Two-electron density-matrix bounds for quintet VOH, (8e, 8o)

The model geometry, chosen for the quintet, is Cs, with these bond lengths in Å: V–O 1.79; O–H 0.98. Angle: H–O–V 121°. H is the Coulomb Hamiltonian of 8 electrons in the 8 natural orbitals of a ⁵A″ CASSCF/cc-pVDZ solution, with 12 inner orbitals (10 a′, 2 a″) kept full. This finite model is defined by its integrals in double precision, and its lower bounds say nothing about the continuum.

Orbitals (Cs labels; main atomic weights; outer means beyond the valence shells):
1 (a′): on O; O 2p 84%, V 3d 8%
2 (a″): O 2p
3 (a′): on V; V 3d 47%, V 4s 45%
4 (a′): on V; V 3d 59%, V 4s 33%
5 (a″), 6 (a′): V 3d
7 (a″), 8 (a′): outer O p

The determinant Φ with occupations |22111100⟩ and unpaired spins up lies at −1018.3809 hartree. E is H's lowest quintet eigenvalue, in millihartree (mEh) from there, and −E will be called the correlation energy. How closely does each positivity condition bound E, and what does it forbid?

Energy bounds are rounded outwards (lower ones down, upper ones up). The gaps and percentages that follow come from the printed numbers, and are rounded down where marked ≥.

⟨H⟩ is linear in the one- and two-electron density matrices (the moments), so its minimum under conditions that every state obeys is a lower bound, here certified in interval arithmetic. The minimizing moments are called the optimum. With annihilators a, occupations n = a†a and their total N, ⟨B†B⟩ ≥ 0 for any linear combination B of monomials aa (D), a†a† (Q) or a†a (G). For aaa (T1) or a†aa (T2), the three-electron terms cancel in ⟨B†B + BB†⟩ ≥ 0. T2′ is ⟨B†B + CC†⟩ ≥ 0, where C is of type a†aa and B adds single annihilators to it. The moments are averaged over the quintet (Ψ's below, too), and obey the sum rules ⟨S²⟩ = 6 and ⟨X(N − 8)⟩ = 0 for X = 1 or a†a. So the 8 electrons form 7 singlet and 21 triplet pairs, as do the 8 holes. The 583 distinct moments fill blocks of these sizes.
operators | A′ | A″
D, Q, spin 0 | 21 | 15
D, Q, spin 1 | 13 | 15
G, spin 0 | 34 | 30
G, spin 1 | 34 | 30
T1, spin 1/2 | 85 | 83
T1, spin 3/2 | 25 | 31
T2, spin 1/2 | 260 | 252
T2, spin 3/2 | 110 | 114

H couples Φ by V = 241 mEh to a function with occupations |11111111⟩ that lies Δ = 2158 above it, so those two alone reach about Δ/2 − √(V² + Δ²/4) = −27. Full CI (360 ⁵A″ functions) gives a state Ψ with the leading weights |22111100⟩ 0.977, |11111111⟩ 0.0092, |20111120⟩ 0.0067, |02111102⟩ 0.0048, |11211110⟩ 0.00033, |02211101⟩ 0.00029 and occupations 1.979, 1.976, 1.000, 1.000, 1.000, 1.000, 0.024, 0.020. Ψ proves E ≤ −50.6842 and is numerically exact, so a lower bound's gap to that is its own slack. Among cheaper upper bounds, CISD (129 functions) gives −49.86 and CISDT (297 functions) gives −50.08, with excitations counted by orbital occupations.

In the ladder, Pauli caps each spin orbital at one electron. An eigenvalue is the least value of a condition's mean square over B with coefficients of norm 1, and the last column has those below −10⁻⁵ of the next two conditions, at each optimum.
conditions | E ≥ | gap | gap over −E | seconds | eigenvalues
D | −5109 | 5058.3158 | 9980% | 0.2 | Q −2.9, G −12
D+Pauli | −5020 | 4969.3158 | 9804% | 0.3 | Q −1.0, G −6.0
DQ | −1255 | 1204.3158 | 2376% | 0.4 | G −3.0, T1 −0.50
DG | −56.22 | 5.5358 | 11% | 0.5 | Q −0.067, T1 −0.067
DQG | −54.41 | 3.7258 | 7.4% | 0.6 | T1 −0.0069, T2 −0.011
DQG+T1 | −51.623 | 0.9388 | 1.9% | 1.3 | T2 −0.00042, T2′ −0.00063
DQG+T2 | −51.210 | 0.5258 | 1.0% | 7.4 | T1 −0.00011, T2′ −0.00033
DQG+T1+T2 | −51.179 | 0.4948 | 0.98% | 9.8 | T2′ −0.00032
DQG+T1+T2′ | −50.8755 | 0.1913 | 0.38% | 11 | –

D alone lets orbital 5 [V 3d] hold 3.94 electrons, and Pauli closes 1.8% of the D gap.

The D+Pauli optimum violates Q, for example on orbital 5 [V 3d]. For B = a†₅↑a†₅↓, B†B = (1−n₅↑)(1−n₅↓) = 1 − n₅↑ − n₅↓ + n₅↑n₅↓ has the rounded mean 0.000 in Ψ, but −1.000 in that optimum. In all, Q closes 76% of the D+Pauli gap. Imposing this inequality alone gives E ≥ −4959, or 1.6% of the gain from Q.

The DQ optimum violates G, for example on orbitals 1 [on O] and 5 [V 3d]. For B = a†₁↑a₅↓, B†B = (1−n₁↑)n₅↓ = n₅↓ − n₁↑n₅↓ has the mean 0.005 in Ψ, but −1.910 in that optimum. In all, G closes 99.7% of the DQ gap. Imposing this inequality alone gives E ≥ −1251, or 0.3% of the gain from G. All of G on these 2 orbitals gives E ≥ −1249, or 0.5% of that gain.

The DG optimum violates Q, for example on orbitals 1 [on O] and 3 [on V]. Take B₁ = a†₁↑a†₁↓ and B₂ = a†₃↑a†₃↓.
rounded mean of | Ψ | DG
B₁†B₁ = (1−n₁↑)(1−n₁↓) = 1 − n₁↑ − n₁↓ + n₁↑n₁↓ | 0.005 | 0.006
B₂†B₂ = (1−n₃↑)(1−n₃↓) = 1 − n₃↑ − n₃↓ + n₃↑n₃↓ | 0.000 | 0.001
B₁†B₂ = a₁↓a₁↑a†₃↑a†₃↓ = a†₃↑a†₃↓a₁↓a₁↑ | 0.000 | −0.040
In the last column the cross term's size exceeds the Cauchy–Schwarz limit √(0.006×0.001) = 0.002. For B = B₁ + B₂, ⟨B†B⟩ = 0.006 + 0.001 − 2×0.040 = −0.073, against 0.005 in Ψ. In all, Q closes 33% of the DG gap. Imposing this 2×2 block alone gives E ≥ −56.12, or 5.5% of the gain from Q. All of Q on these 2 orbitals gives E ≥ −56.10, or 6.6% of that gain.

The DQG optimum violates T1, for example on orbitals 5 [V 3d] and 7 [outer O p]. For B = a₇↑a₅↓a₅↑ (braces are anticommutators), {B†, B} = n₅↑n₅↓n₇↑ + (1−n₅↑)(1−n₅↓)(1−n₇↑) = 1 − n₅↑ − n₅↓ − n₇↑ + n₅↑n₅↓ + n₅↑n₇↑ + n₅↓n₇↑ has the rounded mean 0.000 in Ψ, but −0.002 in that optimum. In all, T1 closes 75% of the DQG gap. Imposing this inequality alone gains next to nothing. All of T1 on these 2 orbitals gains next to nothing.

The DQG optimum violates T2, for example on orbitals 2 [O 2p] and 5 [V 3d]. For B = a†₂↓a₅↓a₅↑, {B†, B} = (1−n₂↓)n₅↑n₅↓ + n₂↓(1−n₅↑)(1−n₅↓) = n₂↓ − n₂↓n₅↑ − n₂↓n₅↓ + n₅↑n₅↓ has the rounded mean 0.0000 in Ψ, but −0.0019 in that optimum. In all, T2 closes 86% of the DQG gap. Imposing this inequality alone gains next to nothing. All of T2 on these 2 orbitals gains next to nothing.

T2 closes 47% of the DQG+T1 gap. Its eigenvalue −0.00042 at that optimum belongs to B = 0.41 n₈↑a₁↑ − 0.31 a†₇↑a₈↑a₂↑ + 0.26 n₈↓a₁↑ + 0.26 a†₆↑a₈↑a₁↑ − 0.19 a†₇↓a₈↑a₂↓ + …

T2′ closes 61% of the DQG+T1+T2 gap. Its eigenvalue −0.00032 at that optimum belongs to B = 0.90 a₈↑ + 0.14 n₇↑a₈↑ − 0.12 n₁↑a₈↑ − 0.11 a†₂↓a₇↑a₁↓ − 0.10 a†₂↑a₇↑a₁↑ + …

The optima's moments, here and above, are uncertified. In this selection, n with no arrow counts both spins, and S is an orbital's spin.
rounded mean of | Ψ | DQG+T1+T2′ | DQG+T1 | DQG | DQ
n₁ | 1.979 | 1.979 | 1.978 | 1.976 | 1.000
n₂ | 1.976 | 1.976 | 1.975 | 1.973 | 1.000
n₃ | 1.000 | 1.000 | 1.000 | 1.000 | 1.000
n₄, n₅, n₆ | 1.000 | 1.000 | 1.000 | 1.001 | 1.000
n₇ | 0.024 | 0.024 | 0.025 | 0.026 | 1.000
n₈ | 0.020 | 0.021 | 0.021 | 0.023 | 1.000
a†₇↑a†₇↓a₂↓a₂↑ | −0.082 | −0.082 | −0.083 | −0.085 | 0.000
a†₈↑a†₈↓a₁↓a₁↑ | −0.070 | −0.070 | −0.071 | −0.074 | 0.000
a†₈↑a†₈↓a₂↓a₂↑ | −0.010 | −0.010 | −0.008 | −0.020 | 0.000
S₅·S₆ | 0.250 | 0.250 | 0.250 | 0.250 | 0.000
S₃·S₄ | 0.250 | 0.250 | 0.250 | 0.249 | 0.000

So −50.8755 ≤ E ≤ −50.6842. CISD provably holds at least 49.86/54.41 ≥ 91.6% of the correlation energy by DQG, and 49.86/50.8755 ≥ 98.0% by DQG+T1+T2′.